Exact dimer ground states of a spin-½ chain with two dimers per cell

Each cell n ∈ ℤ has spins aₙ, bₙ, cₙ and dₙ of length ½ (ħ = 1), in that order. With Tₙ = aₙ + bₙ and Uₙ = cₙ + dₙ,

H = D + λV, D = Σₙ [0.5 Tₙ² + 0.5 Uₙ²], V = Σₙ [bₙ·Tₙ₊₁ + bₙ·Uₙ − aₙ₊₁·Uₙ].

Singlets on these dimers have energy 0. Bracket the range −λ₋ ≤ λ ≤ λ₊ in which no state is lower.

Bounds are rounded outwards (lower ones down, upper ones up), but values after ≈ are rounded to the nearest. Percentages come from the printed bounds.

If C is a spin, or a sum of spins, outside a dimer of total spin T, and has length at most ℓ, then −r T²/2 ≤ C·T ≤ ℓ T²/2, with r = 1 for ℓ = ½ and ℓ + 1 otherwise, the triplet being the worst case. H ≥ 0 as long as each dimer's term in D pays for its terms in λV.

For λ > 0, the terms of V, grouped by dimer, obey bₙ₋₁·Tₙ ≥ −Tₙ²/2 and bₙ·Uₙ − aₙ₊₁·Uₙ ≥ −(1 + 1/2) Uₙ²/2, so λ₊ ≥ 2/3. H is also the sum of the translates of

0.14 T₁² + 0.36 T₂² + 0.5 U₁² + λ[b₁·T₂ + b₁·U₁ − a₂·U₁],

which on a₁…b₂ first turns negative at |λ| = 0.9697 for total spin 0, 0.8928 for 1 and 0.9399 for 2 (and no sooner for any other), so λ₊ ≥ 0.892.

Any state with ⟨λV⟩ < 0 wins once |λ| > ⟨D⟩/|⟨V⟩|. Trial states that gained little or nothing are left out. As a product state that repeats every cell, couple b₁ with a₂ to a singlet, so that ⟨b₁·a₂⟩ = −3/4; likewise c₁ with d₁. Per cell this has ⟨D⟩ = 3/4 and ⟨V⟩ = −3/4, so λ₊ ≤ 1. Matrix-product states of bond dimension χ give λ₊ ≤ 1.5962/1.6915 ≤ 0.9437 (χ = 4) and 1.5373/1.6368 ≤ 0.9393 (χ = 8). The shares printed above for a₁…b₂ are rounded, so its optimized bound below is higher. Sharing each term among its copies in a cluster, equally or optimally, gives these lower bounds on λ₊:

best cluster tried of each length | equal shares | optimized | short of 0.9393 by | time
b₁…b₂ | 0.7999 | 0.7999 | 15% | 0.02 s
a₁…b₂ | 0.780 | 0.894 | 4.8% | 0.03 s
a₁…c₂ | 0.780 | 0.894 | 4.8% | 0.03 s
a₁…d₂ | 0.759 | 0.898 | 4.4% | 0.05 s
b₁…b₃ | 0.7999 | 0.917 | 2.4% | 0.08 s
a₁…b₃ | 0.849 | 0.928 | 1.2% | 0.2 s
a₁…c₃ | 0.849 | 0.928 | 1.2% | 0.7 s
a₁…d₃ | 0.834 | 0.9289 | 1.1% | 3 s

So 0.9289 ≤ λ₊ ≤ 0.9393. The lower bound comes from the row a₁…d₃, and the upper from the state with χ = 8, by separate certificates that are not printed.

For λ < 0, the terms of −V, grouped by dimer, obey −bₙ₋₁·Tₙ ≥ −(1/2) Tₙ²/2 and aₙ₊₁·Uₙ − bₙ·Uₙ ≥ −(1 + 1/2) Uₙ²/2, so λ₋ ≥ 2/3. H is also the sum of the translates of

0.5 T₂² + 0.5 U₁² + λ[b₁·T₂ + b₁·U₁ − a₂·U₁],

which on b₁…b₂ first turns negative at |λ| = 2.0000 for total spin ½, 1.0000 for 3/2 and 4.0000 for 5/2, so λ₋ ≥ 1.

As a product state that repeats every cell, couple c₁ + d₁ (spin 1) with a₂ to total spin ½, pointing up, so that, for example, ⟨c₁·a₂⟩ = −1/2, ⟨cᶻ₁⟩ = 1/3 and ⟨aᶻ₂⟩ = −1/6; point b₁ up. Per cell this has ⟨D⟩ = 5/3 and ⟨V⟩ = 3/2, so λ₋ ≤ 10/9 ≈ 1.1111. The best state of a finite run, with singlets elsewhere, gives λ₋ ≤ 1.1045 on a₁…b₃ (total spin 2). Matrix-product states give λ₋ ≤ 1.4801/1.4283 ≤ 1.0363 (χ = 4) and 1.4304/1.3858 ≤ 1.0322 (χ = 8). Clusters give these lower bounds on λ₋:

best cluster tried of each length | equal shares | optimized | short of 1.0322 by | time
b₁…b₂ | 0.9999 | 1 | 3.1% | 0.02 s
b₁…c₂ | 0.9999 | 0.9999 | 3.1% | 0.02 s
a₁…c₂ | 0.948 | 0.9999 | 3.1% | 0.02 s
c₁…b₃ | 0.867 | 1.0286 | 0.35% | 0.03 s
b₁…b₃ | 0.9999 | 1.0290 | 0.31% | 0.06 s
b₁…c₃ | 0.9999 | 1.0290 | 0.31% | 0.1 s
a₁…c₃ | 0.979 | 1.0290 | 0.31% | 0.5 s
c₁…b₄ | 0.942 | 1.0307 | 0.15% | 3 s

So 1.0307 ≤ λ₋ ≤ 1.0322. The lower bound comes from the row c₁…b₄, and the upper from the state with χ = 8, by separate certificates that are not printed.